Sum-rule bounds on the polarizability of H₃NO

H₃NO has N–O in that order along the threefold axis z, and one H in the yz plane. It has N–H = 1.05 Å, N–O = 1.32 Å and ∠HNO = 116°. Ĥ is the Coulomb Hamiltonian of 6 electrons (12 more are frozen) in 6 orbitals: 5a₁² 2e⁴ of Hartree–Fock (RHF) in aug-cc-pVDZ, and the 3 virtual combinations spanning their coupled response to an electric field along z. Its rounded integrals define a finite-basis problem, not the continuum one. Energies are in Eh, with totals counted from E(RHF) = −130.970 Eh. The Fock levels are 5a₁ −0.607 (62% on O), 2e −0.388 (90% on O), v₁ 0.273 and v₂ 0.277. Percentages are uncertified weights of orbitals on sets of like atoms and, below, of vectors in excitations i → a of the RHF determinant (only the largest are listed).

ψ is the lowest of 95 ¹A′ states (in Cs). An excited state n, at ω above it, has strength s = |⟨n|Z|ψ⟩|², where Z sums the electrons' coordinates. Bound α_zz = 2Σs/ω in atomic units, from the sums m_k = Σsωᵏ, which are expectation values in ψ, and a sharp floor under ω. Bounds are rounded outwards. Widths are taken from the printed bounds; other table entries, intermediate steps and diagnostics use unrounded values.

Z takes ψ into 94 excited ¹A′ states, as 52% 2e → v₂ and 47% 5a₁ → v₁. The lowest (99% 2e → v₁) has ω ≥ Δ = 0.321. Both ψ and Δ come from an untimed diagonalization, and are then verified. The sums are m₀ = 5.10037, m₁ = 2.74817, m₂ = 1.53861 and m₃ = 0.904156. Putting every ω at Δ gives Unsöld's α_zz ≤ 2m₀/Δ = 10.201/0.321 ≈ 31.8. The mean is a₁ = m₁/m₀ = 0.53882, so by convexity α_zz ≥ 10.201/0.53882 ≈ 18.9. With the variance b₁² = m₂/m₀ − a₁² ≈ 0.01134, the worst case is a 2×2 matrix with elements a₁, b₁ and a* that has one level at Δ. That needs a* = 0.321 + 0.01134/(0.53882 − 0.321) ≈ 0.3731, so α_zz ≤ 10.201/(0.53882 − 0.01134/0.3731) ≈ 20.1. From m₃ the true element is a₂ ≈ 0.7599, and 10.201/(0.53882 − 0.01134/0.7599) ≈ 19.47 is a lower bound again. In general the sums through m_2k fix k Lanczos steps, and α_zz = 2m₀/(a₁ − b₁²/(a₂ − b₂²/…)). As the derivatives of 1/ω alternate in sign, this is too low when cut off after a_k (Gauss), and too high when closed by the a* that puts a pole at Δ (Radau):
k | a_k | b_k | a* | α_zz ≥ | ≤ | width/middle
1 | 0.5388 | 0.1065 | 0.3731 | 18.9 | 20.1 | 6.2%
2 | 0.7599 | 0.3663 | 0.6679 | 19.47 | 19.68 | 1.1%
3 | 1.191 | 0.6083 | 1.028 | 19.568 | 19.622 | 0.28%
4 | 2.472 | 0.6042 | 0.5739 | 19.5849 | 19.5923 | 0.038%
5 | 2.590 | 0.7306 | 0.5857 | 19.5861 | 19.5869 | 0.0041%

The 5 steps take 0.5 ms. At k = 2, Gauss puts the rounded strengths 4.387 at 0.496 and 0.714 at 0.803, and Radau 0.518 at 0.321, 4.477 at 0.551 and 0.106 at 1.095. The uncertified spectrum's main lines are 1.89 at 0.424 (96% 2e → v₂) and 3.15 at 0.596 (97% 5a₁ → v₁). Radau's pole at Δ gives 16% of its bound, but that level is dark. The upper side has 43% of the unrounded slack. The oscillator strengths sum to 2m₁ = 5.50, against 6 active electrons.

For comparison, coupled Hartree–Fock with all electrons and all of aug-cc-pVDZ gives α_zz = 22.1 (uncertified). At a frequency ν < 0.321, 2/ω becomes 1/(ω − ν) + 1/(ω + ν). At k = 5, the ν² coefficient of α_zz lies in [79.322, 79.409], and α_zz(ν) in:
ν | k = 1 | k = 2 | k = 5
0.096 | [19.5, 21.1] | [20.18, 20.50] | [20.3491, 20.3510]
0.19 | [21.6, 25.0] | [22.62, 23.62] | [23.019, 23.032]
0.29 | [26.6, 51.8] | [28.9, 40.3] | [30.67, 31.07]

Changing N–O from 1.32 Å, with new orbitals:
N–O | Δ | m₀ | a₁ | b₁ | α_zz at k = 1 | at k = 5
1.50 Å | 0.231 | 5.063 | 0.5249 | 0.0934 | [19.2, 20.7] | [19.6024, 19.6058]
1.80 Å | 0.164 | 4.978 | 0.4555 | 0.161 | [21.8, 28.3] | [23.1228, 23.1318]
2.10 Å | 0.159 | 4.759 | 0.4212 | 0.203 | [22.5, 32.8] | [25.424, 25.436]

So α_zz rises at each step from 1.32 Å to 2.10 Å.